The vorticity at which a superconducting disc nucleates in a non-uniform field

The linearized Ginzburg–Landau operator H = (−i∇ − A)² acts on the continuum disc r < 1, with ∂ψ/∂r = −½ψ at r = 1. The field is B = 8r², so A_φ = 2r³. Which angular factor e^(imφ) has the lowest level E, and what is E?

Bounds are rounded outwards (lower ones down, upper ones up). Gaps come from the printed numbers.

The enclosed flux is Φ = 2r⁴ quanta, and sector m has the potential (m − Φ)²/r². Since 0 ≤ Φ ≤ 2, any m < 0 or m > 2 has a higher potential everywhere than the nearer of those two, and can't be lowest. Put x = r² and write the radial function as r^|m| f(x). For f > 0 obeying the boundary conditions, a sector's lowest level lies within the range of Hf/f (Barta). When its numerator and denominator are expanded in x^j(1 − x)^(n − j), with n the larger degree, Hf/f is a weighted mean of the ratios of their coefficients. Numerical solutions suggest separating the sectors at 2.8.

m = 0: Hf = −4x f″ − 4f′ + 4x³ f, with f′(1) = −(1/4)f(1).
  f = 13 − 8x + 3x², f′ = −8 + 6x,
  Hf/f = (32 − 48x + 52x³ − 32x⁴ + 12x⁵)/(13 − 8x + 3x²).
The ratios are 32/13 ≈ 2.46, 112/57 ≈ 1.96, 128/101 ≈ 1.27, 84/91 ≈ 0.92, 40/42 ≈ 0.95, 16/8 ≈ 2.00, all below 2.8.

m = 1: Hf = −4x f″ − 8f′ − (4x − 4x³)f, with f′(1) = −(3/4)f(1).
  f = 8 − 5x + x², f′ = −5 + 2x,
  Hf/f = (40 − 56x + 20x² + 28x³ − 20x⁴ + 4x⁵)/(8 − 5x + x²).
The ratios are 40/8 ≈ 5.00, 144/35 ≈ 4.11, 196/61 ≈ 3.21, 152/53 ≈ 2.87, 72/23 ≈ 3.13, 16/4 ≈ 4.00, all above 2.8.

m = 2: Hf = −4x f″ − 12f′ − (8x − 4x³)f, with f′(1) = −(5/4)f(1).
  f = 9 − 5x, f′ = −5,
  Hf/f = (60 − 72x + 40x² + 36x³ − 20x⁴)/(9 − 5x).
The ratios are 60/9 ≈ 6.67, 168/31 ≈ 5.42, 184/39 ≈ 4.72, 140/21 ≈ 6.67, 44/4 ≈ 11.00, all above 2.8.

So the ground state has m = 0. Polynomials fitted to flatten Hf/f about the numerical energies, checked exactly, for it and for m = 1, which lies about 1.88 higher:
degree | E ≥ | E ≤ | m = 1 level ≥ | ≤ | E's gap/splitting | seconds
3 | 1.62 | 1.76 | 3.546 | 3.607 | 0.074 | 0.008
4 | 1.6923 | 1.7022 | 3.557 | 3.597 | 0.0053 | 0.01
6 | 1.69731 | 1.69790 | 3.57648 | 3.57702 | 3.1e-4 | 0.02
8 | 1.6975987 | 1.6976008 | 3.5767470 | 3.5767513 | 1.1e-6 | 0.02

The candidate sectors' lowest levels are about 1.698 (m = 0), 3.577 (m = 1) and 7.198 (m = 2).

The lowest sector as B is scaled:
factor | m | lower | upper
0.3 | 0 | 0.9622 | 0.9623
0.55 | 0 | 1.1413 | 1.1414
0.85 | 0 | 1.4819 | 1.4820
1 | 0 | 1.6975 | 1.6977
1.1 | 0 | 1.8558 | 1.8559